The mixture A₄B₃C in a three-dimensional trap, with Gaussian forces

Four bosons A of mass 2, three bosons B of mass 1 and one particle C of mass 1 move in ℝ³, each with p²/2m + ½mx² (ħ = ω = 1). A pair at distance r has V = −0.5 exp(−r²) for AA, V = −exp(−r²) for AB, V = 0.5 exp(−r²) for AC, V = 0.5 exp(−r²) for BB and V = −exp(−r²) for BC. E is the ground-state energy.

Bounds, including those on the pairs' levels, are rounded outwards (lower ones down, upper ones up). The gap and percentages come from the printed numbers.

The total mass is 8 + 3 + 1 = 12. Post's identity makes H − 3/2 a sum of pair terms ½wp² + ½kr² + V, with k = mm′/12 and w = (m + m′)²/(12mm′). Bazley's projection certifies their levels.
pair | number | k | w | √(wk) | first order | level ≥
AA | 6 | 1/3 | 1/3 | 0.3333 | 0.5000 − 0.1768 | 0.3025
AB | 12 | 1/6 | 3/8 | 0.2500 | 0.3750 − 0.2530 | 0.0279
AC | 4 | 1/6 | 3/8 | 0.2500 | 0.3750 + 0.1265 | 0.4805
BB | 3 | 1/12 | 1/3 | 0.16667 | 0.2500 + 0.0962 | 0.3237
BC | 3 | 1/12 | 1/3 | 0.16667 | 0.2500 − 0.1925 | −0.0629
So E ≥ 1.5 + 6 × 0.3025 + 12 × 0.0279 + 4 × 0.4805 + 3 × 0.3237 − 3 × 0.0629 = 6.3542.

The internal kinetic energy of A₄ and B₃ can be reshared, since any normalized mix of pᵢ − P/N, pⱼ − P′/N′ and two species' relative momentum is conjugate to r, with P and P′ their total momenta. A share s from N bosons of total mass M gives like pairs w = 4s/M, and n unlike pairs √w = Σ√(s(N − 1)²/Mn) + √((M + M′)²/12MM′n). A gives 0.578 (was 2/3) to AA, 0.399 (was 1/4) to AB and 0.023 (was 1/12) to AC; B gives 0.803 (was 2/3) to AB, 0.041 (was 1/4) to BB and 0.156 (was 1/12) to BC (0.55 s to optimize).
pair | w, rounded down | √(wk) | first order | level ≥
AA | 0.578 × 1/2 ≥ 0.28900 | 0.3104 | 0.4656 − 0.1863 | 0.2569
AB | [√(0.399 × 3/32) + √(0.803 × 1/9) + √(121/3456)]² ≥ 0.46134 | 0.27729 | 0.4159 − 0.2300 | 0.1050
AC | [√(0.023 × 9/32) + √(27/128)]² ≥ 0.29128 | 0.2203 | 0.3305 + 0.1413 | 0.4458
BB | 0.041 × 4/3 ≥ 0.054666 | 0.06749 | 0.1012 + 0.2053 | 0.2163
BC | [√(0.156 × 4/9) + √(4/27)]² ≥ 0.42017 | 0.1871 | 0.2807 − 0.1710 | 0.0105
Now E ≥ 1.5 + 6 × 0.2569 + 12 × 0.1050 + 4 × 0.4458 + 3 × 0.2163 + 3 × 0.0105 = 6.7650.

From above take exp(−½Σar²), with a = 0.46 for AA, 0.3 for AB, 0.13 for AC, 0.057 for BB and 0.15 for BC. A pair has ⟨r²⟩ = (3/2)R and ⟨exp(−r²)⟩ = (1 + R)^(−3/2), where R is its resistance in a network of conductances a. Modes within A have stiffness 4 × 0.46 + 3 × 0.3 + 1 × 0.13 = 2.87 and within B have stiffness 4 × 0.3 + 3 × 0.057 + 1 × 0.15 = 1.521. Energies are rounded up.
pair | R | (3/4)a(1/m + 1/m′) | (3/4)kR | ⟨V⟩ | all such pairs
AA | 2/2.87 ≈ 0.69686 | 0.3450 | 0.1743 | −0.2262 | 1.7586
AB | (3/4)/2.87 + (2/3)/1.521 + 1/3.841 ≈ 0.9600 | 0.3375 | 0.1200 | −0.3644 | 1.1172
AC | (3/4)/2.87 + 1/0.9200 ≈ 1.3483 | 0.1463 | 0.1686 | 0.1390 | 1.8156
BB | 2/1.521 ≈ 1.315 | 0.0855 | 0.0822 | 0.1420 | 0.9291
BC | (2/3)/1.521 + 1/0.90437 ≈ 1.5441 | 0.2250 | 0.0966 | −0.2464 | 0.2256
With the centre of mass, E ≤ 7.3461.

So 6.7650 ≤ E ≤ 7.3461. The gap 0.5811 is 7.8% of the trial state's Σ|⟨V⟩| = 7.45, and resharing closed 41% of Post's. Gaussians of the unrounded widths overshoot the reshared levels by totals of 0.0134 for AA, 0.1324 for AB, 0.0953 for AC, 0.1173 for BB and 0.1314 for BC, leaving 0.0913 for the trial state's extra kinetic energy and rounding. Attraction wins, as E is below the free 12.

Changing only AB gives:
V for AB | A's share to AB | Post | reshared | upper
exp(−r²) | 0.099 | 12.649 | 13.047 | 13.716
−0.5 exp(−r²) | 0.287 | 8.717 | 8.951 | 9.364
−2 exp(−r²) | 0.579 | 0.302 | 1.505 | 2.381